Moment hierarchy for the spin-1/2 Heisenberg model on a partly bond-decorated trellis lattice, J = (0.8, 0.6, 1)

Spins 1/2 sit on the infinite trellis lattice with an extra site on each bond of one kind. Its 2D cell has three sites (A1, A2, B), and A1(1,0) is A1 shifted by (1,0) cells. Each cell's six bonds form three symmetry classes:
class 1, J₁ = 0.8: A1–A1(1,0), A2–A2(1,0) (original bonds, making chains)
class 2, J₂ = 0.6: A1–A2, A1–A2(1,0) (original bonds, making chains)
class 3, J₃ = 1: A1–B(0,1), A2–B (making three-site paths)
H = Σ J Sᵢ·Sⱼ counts each bond once, with ħ = 1. Bound the ground-state energy per site, e.

Bounds and proved ranges are rounded outwards (lower ends down, upper ends up), and a tiny safety margin can shift even round values. Gaps and percentages come from the printed numbers.

Let c₁, c₂, c₃ be the means of ⟨S·S⟩ over each class. Then e = (8/15)c₁ + 0.4 c₂ + (2/3)c₃. Squares give a first bound. Their four-spin terms cancel by S×S = iS, and an unbonded pair is given its extreme S·S.
Let S be A1's spin, and L₁ the sum over A1(1,0), A1(−1,0), L₂ the sum over A2, A2(1,0) and L₃ the spin of B(0,1). For U = −2.4 S − 0.4 L₁ − 0.2 L₂ − 0.5 L₃ + iS×(0.8 L₁ + 0.5 L₂ + L₃) and V = 1.2 + S·(0.8 L₁ + 0.5 L₂ + L₃),
  0 ≤ U†·U + V² = 5.76 + 6.4 S·L₁ + 4.11 S·L₂ + 7.6 S·L₃ + 0.64 L₁² + 0.76 L₁·L₂ + 1.6 L₁·L₃ + 0.2275 L₂² + 0.95 L₂·L₃ + L₃².
On average S·L₁ = 2c₁, S·L₂ = 2c₂, S·L₃ = c₃, L₁² ≤ 2, L₁·L₂ ≤ 0.5 + 2c₂, L₁·L₃ ≤ 0.5, L₂² = 1.5 + 2c₁, L₂·L₃ ≤ 0.5 and L₃² = 0.75, so 13.255 c₁ + 9.74 c₂ + 7.6 c₃ ≥ −9.78625.
Let S be B's spin, and L₃ the sum over A1(0,−1), A2. For U = −2S − 0.5 L₃ + iS×L₃ and V = 1 + S·L₃,
  0 ≤ U†·U + V² = 4 + 6S·L₃ + L₃².
On average S·L₃ = 2c₃ and L₃² ≤ 2, so 12c₃ ≥ −6.
Multiplying by 0.04024 and 0.03007 and adding gives e ≥ −0.57422 + R, with the remainder R = −0.00005 c₁ + 0.00807 c₂ + 0.000003 c₃ (rounded away from zero). Since c₁ ≤ 1/4, c₂ ≥ −3/4 and c₃ ≥ −3/4, R ≥ −0.00607. So e ≥ −0.5803.

Any state bounds e from above. These repeat a unit along the given cell vectors, perhaps with commuting or disjoint gates on top, so that interval arithmetic can evaluate them on the infinite lattice.
optimized unit | repeated by | e ≤
21 unentangled spins | (3,1) (1,−2) | −0.3090
21 spins with 42 commuting gates exp(−iθSᶻSᶻ), one a bond, in local axes | (3,1) (1,−2) | −0.4421
one 12-site cluster | (3,−1) (1,1) | −0.4537
one 12-site and one 9-site cluster joined by four 4-site gates | (3,1) (1,−2) | −0.4642

The matrix ⟨P†Q⟩ over any list of operators is positive semidefinite in every state. A ground state averaged over symmetries keeps its energy, so entries can be equated under translations and 4 point operations, and many vanish or coincide by spin symmetries and time reversal. Optimizing over the remaining entries, or moments, is a semidefinite program, whose dual certificate is verified in interval arithmetic. Lists are centred on A1 and B, with 1 included, and reach is the sum of an operator's sites' distances from the centre, in bonds. For example, with A1, A1(1,0), A2 as sites 0 to 2, the matrix's real part, summed over components, includes
P \ Q | S₀ | S₁ | S₂ | iS₀×S₁ | iS₀×S₂
S₀ | 3/4 | c₁ | c₂ | −c₁ | −c₂
S₁ | c₁ | 3/4 | ⟨S₁·S₂⟩ | c₁ | 0
S₂ | c₂ | ⟨S₁·S₂⟩ | 3/4 | 0 | c₂
iS₀×S₁ | −c₁ | c₁ | 0 | 3/8 − (1/2)c₁ | (1/2)⟨S₁·S₂⟩
iS₀×S₂ | −c₂ | 0 | c₂ | (1/2)⟨S₁·S₂⟩ | 3/8 − (1/2)c₂

rung | operators added (how many at each centre) | moments | e ≥ | relative gap to −0.4642 | uncertified c₁, c₂, c₃ | seconds
1 | Sᵢ to reach 1 (6+3) | 8 | −0.9282 | 99.96% | −0.70, −0.14, −0.75 | <0.1
2 | Sᵢ to reach 4 (48+43) | 94 | −0.9282 | 99.96% | −0.70, −0.14, −0.75 | <0.1
3 | Sᵢ·Sⱼ on bonds to reach 4 (21+16) | 148 | −0.6696 | 44% | −0.45, −0.12, −0.58 | <0.1
4 | Sᵢ×Sⱼ on bonds to reach 6 (45+40) | 409 | −0.5171 | 11% | −0.31, −0.08, −0.48 | 0.3
5 | rank-2 SᵢSⱼ on bonds to reach 4 (21+16) | 409 | −0.5171 | 11% | −0.31, −0.08, −0.48 | 0.3
6 | products of spins two steps apart to reach 3 (78+27) | 1015 | −0.5101 | 9.9% | −0.31, −0.08, −0.47 | 1
7 | three-spin products to reach 2 (40+4) | 1350 | −0.5040 | 8.6% | −0.30, −0.08, −0.47 | 2
8 | Sᵢ×Sⱼ on bonds to reach 10 (121+118); three-spin products to reach 5 (180+84) | 4482 | −0.4979 | 7.3% | −0.30, −0.07, −0.46 | 35
Rank 2 is the symmetric traceless part of the tensor product, and pairs two steps apart get all three products. Three-spin products live on connected triples, as Sᵢ(Sⱼ·Sₖ) and Sᵢ·(Sⱼ×Sₖ). The levels of a two-arm star require c₁ + c₃ ≥ −1, but rungs 1, 2 and 3 have −1.45, −1.45 and −1.03. Rung 4 has −0.79.

Starting from rung 7's −0.5040, each group of operators is either dropped or extended by one shell, and the extensions' gains were used to choose rung 8:
operators | e ≥ if dropped | next reach (how many) | moments | e ≥ if extended
Sᵢ | −0.5191 | 5 (71+67) | 1697 | −0.5037
Sᵢ·Sⱼ on bonds | −0.5042 | 5 (39+36) | 1507 | −0.5040
Sᵢ×Sⱼ on bonds | −0.5209 | 7 (73+64) | 1747 | −0.5017
rank-2 SᵢSⱼ on bonds | −0.5040 | 5 (39+36) | 1507 | −0.5040
products of spins two steps apart | −0.5061 | 4 (162+99) | 2233 | −0.5034
three-spin products | −0.5101 | 3 (92+36) | 1594 | −0.5015
Dropping Sᵢ×Sⱼ on bonds costs most, 0.0169 or 42% of that rung's gap. Of the extensions that were run, that of three-spin products gains most, 0.0025 or 6.3% of that rung's gap. Adding Sᵢ·Sⱼ on bonds gained 0.2586 at first, but only 0.0002 of that is lost by dropping them now.

Rung 8 raises the −0.5803 worked out above to −0.4979, with a separate certificate that isn't printed. So −0.4979 ≤ e ≤ −0.4642, which is 0.1552 to 0.1889 below the unentangled state's −0.3090. Diagonalizing 18 sites with periods (2,1) (2,−2) gives an uncertified −0.4821. Minimizing and maximizing a mean under rung 7 and e ≤ −0.4642 bounds it too.
symmetry-averaged mean | rung 8, uncertified | best trial state | proved range
c₁ | −0.302 | −0.271 | −0.409 to −0.114
c₂ | −0.070 | −0.049 | −0.223 to 0.046
c₃ | −0.463 | −0.450 | −0.501 to −0.342
S·S on A1–A2(0,1) (2 steps) | 0.214 | not run | ≥ 0.016
S·S on A1–B(1,1) (2 steps) | 0.165 | not run | 0.010 to 0.238
S·S on A1–A2(1,1) (3 steps) | −0.175 | not run | −0.327 to 0.050
S·S on A1–A1(0,1) (3 steps) | −0.033 | not run | not run
S·S on A1–A2(2,1) (4 steps) | 0.114 | not run | not run

At other values of J₂, rung 7 and a state with commuting gates, its repeating unit and angles chosen afresh for each row, give these bounds, beside the rung's uncertified means:
J₂ | e ≥ | e ≤ | relative gap | c₁ | c₂ | c₃ | S·S on A1–A2(0,1)
0 | −0.4889 | −0.4364 | 12% | −0.34 | 0.00 | −0.46 | 0.21
0.2 | −0.4906 | −0.4369 | 12% | −0.33 | −0.03 | −0.46 | 0.21
0.4 | −0.4956 | −0.4383 | 13% | −0.32 | −0.05 | −0.47 | 0.22
0.8 | −0.5164 | −0.4501 | 15% | −0.28 | −0.11 | −0.46 | 0.21
1 | −0.5332 | −0.4592 | 16% | −0.24 | −0.14 | −0.46 | 0.21
1.4 | −0.5829 | −0.4973 | 17% | −0.12 | −0.23 | −0.45 | 0.20